A donor with 17 nuclei, in a field

An electron spin 1/2 has H = 100 Sᶻ + Σ A S·I (model values, MHz) with 1 × ⁷⁵As (I = 3/2, A = 40), 4 × ²⁹Si (I = 1/2, A = 10), 6 × ²⁹Si (I = 1/2, A = 6) and 6 × ²⁹Si (I = 1/2, A = 1). Bound the lowest energy E at M = Sᶻ + Σ Iᶻ = −7, 0 and 7.

Bounds are rounded outwards (lower ones down, upper ones up), and the pieces' minima and the coefficients in Hψ/ψ are rounded down. Gains and percentages come from the printed bounds.

A star of bonds has no sign problem, so by Perron–Frobenius each group's total spin K is maximal in the lowest state, K = (3/2, 2, 3, 3). Give each a piece A S·K + βSᶻ − μm, with m = Sᶻ + Kᶻ. These sum to H − μM if Σβ = 100 + 3μ, and then E ≥ μM + the sum of their minima. Their lower Breit–Rabi levels are −A/4 − μm − ½√(A²(K+½)² + 2Aβm + β²), or AK/2 ± β/2 − μm in the stretched states m = ±(K+½). With μ = 0, β = (72, 17, 9, 2) gives E ≥ −75.849 − 21.368 − 15.572 − 2.812 = −115.601 at every M.

Barta's bound is E ≥ min Hψ/ψ for any ψ > 0, with the off-diagonal elements made negative. View a group as 2K qubits with n up, and take ψ = Π zⁿ. To the diagonal energy, flip-flops add −Σ|A|z(2K − n)/2 with the electron up, and −Σ|A|n/(2z) with it down.

M = −7. The basis state Sᶻ = −1/2, Kᶻ = (3/2, −2, −3, −3) gives E ≤ −(100 + 40×3/2 − 10×2 − 6×3 − 1×3)/2 = −59.5. With μ = −9.6 the minima are:
  A = 40, β = 37.9, at m = 0: −10 − ½√(80² + 37.9²) ≥ −54.262
  A = 10, β = 23.1, at m = −3/2: −2.5 − 14.4 − ½√(25² − 693 + 23.1²) ≥ −27.689
  A = 6, β = 16.6, at m = −7/2 (stretched): 9 − 8.3 − 33.6 ≥ −32.900
  A = 1, β = −6.4, at m = −7/2 (stretched): 1.5 + 3.2 − 33.6 ≥ −28.900
So E ≥ −54.262 − 27.689 − 32.900 − 28.900 + 67.2 = −76.551. With z = (1.55, 0.179, 0.1, 0.0154), Hψ/ψ is at least:
  electron up, Σn = 2: −98.927 + 51n₁ + 5.895n₂ + 3.3n₃ + 0.507n₄, least at (0, 0, 0, 2): −97.913
  electron down, Σn = 3: 0.5 − 32.904n₁ − 32.933n₂ − 33n₃ − 32.968n₄, least at (0, 0, 3, 0): −98.5
So E ≥ −98.5 by Barta. Diagonalizing 30 states certifies [−72.0685, −72.0684], with ⟨Kᶻ⟩ ≈ (1.15, −1.85, −2.93, −3.00).

M = 0. The basis state Sᶻ = −1/2, Kᶻ = (3/2, 2, 0, −3) gives E ≤ −(100 + 40×3/2 + 10×2 − 1×3)/2 = −88.5. With μ = −2.4 the minima are:
  A = 40, β = 46.7, at m = 1: −10 + 2.4 − ½√(80² + 3736 + 46.7²) ≥ −63.091
  A = 10, β = 16.9, at m = 1/2: −2.5 + 1.2 − ½√(25² + 169 + 16.9²) ≥ −17.729
  A = 6, β = 27.8, at m = −1/2: −1.5 − 1.2 − ½√(21² − 166.8 + 27.8²) ≥ −18.879
  A = 1, β = 1.4, at m = −7/2 (stretched): 1.5 − 0.7 − 8.4 ≥ −7.600
So E ≥ −63.091 − 17.729 − 18.879 − 7.600 = −107.299. With z = (1.7, 1.7, 1.7, 1), Hψ/ψ is at least:
  electron up, Σn = 9: −170.1 + 54n₁ + 13.5n₂ + 8.1n₃ + n₄, least at (0, 0, 3, 6): −139.8
  electron down, Σn = 10: 0.5 − 31.765n₁ − 7.942n₂ − 4.765n₃ − n₄, least at (3, 4, 3, 0): −140.858
So E ≥ −140.858 by Barta. Diagonalizing 220 states certifies [−97.742, −97.741], with ⟨Kᶻ⟩ ≈ (1.39, 1.71, 0.33, −2.99).

M = 7. The basis state Sᶻ = −1/2, Kᶻ = (3/2, 2, 3, 1) gives E ≤ −(100 + 40×3/2 + 10×2 + 6×3 + 1×1)/2 = −99.5. With μ = −0.4 the minima are:
  A = 40, β = 69, at m = 1: −10 + 0.4 − ½√(80² + 5520 + 69²) ≥ −74.178
  A = 10, β = 17, at m = 3/2: −2.5 + 0.6 − ½√(25² + 510 + 17²) ≥ −20.768
  A = 6, β = 8, at m = 5/2: −1.5 + 1 − ½√(21² + 240 + 8²) ≥ −14.148
  A = 1, β = 4.8, at m = 1/2: −0.25 + 0.2 − ½√(3.5² + 4.8 + 4.8²) ≥ −3.216
So E ≥ −74.178 − 20.768 − 14.148 − 3.216 − 2.8 = −115.11. With z = (2.74, 13.9, 23.9, 148), Hψ/ψ is at least:
  electron up, Σn = 16: −1317.1 + 74.8n₁ + 74.5n₂ + 74.7n₃ + 74.5n₄, least at (0, 4, 6, 6): −123.9
  electron down, Σn = 17: 0.5 − 27.3n₁ − 5.36n₂ − 3.126n₃ − 0.504n₄, least at (3, 4, 6, 4): −123.612
So E ≥ −123.9 by Barta. Diagonalizing 30 states certifies [−106.7341, −106.7340], with ⟨Kᶻ⟩ ≈ (1.47, 2.00, 3.00, 1.00).

Each bound's distance from the upper end of E's enclosure, relative to that end's gain below the basis state. The last two bounds optimize a log ψ that is quadratic in the n's:
M | gain | pieces | Barta | quadratic, lower | quadratic, upper
−7 | 12.5684 | 36% | 210% | −72.153 (0.67%) | −72.0589 (0.076%)
0 | 9.241 | 103% | 467% | −99.70 (21%) | −97.701 (0.43%)
7 | 7.234 | 116% | 237% | −106.89 (2.2%) | −106.7340 (<0.01%)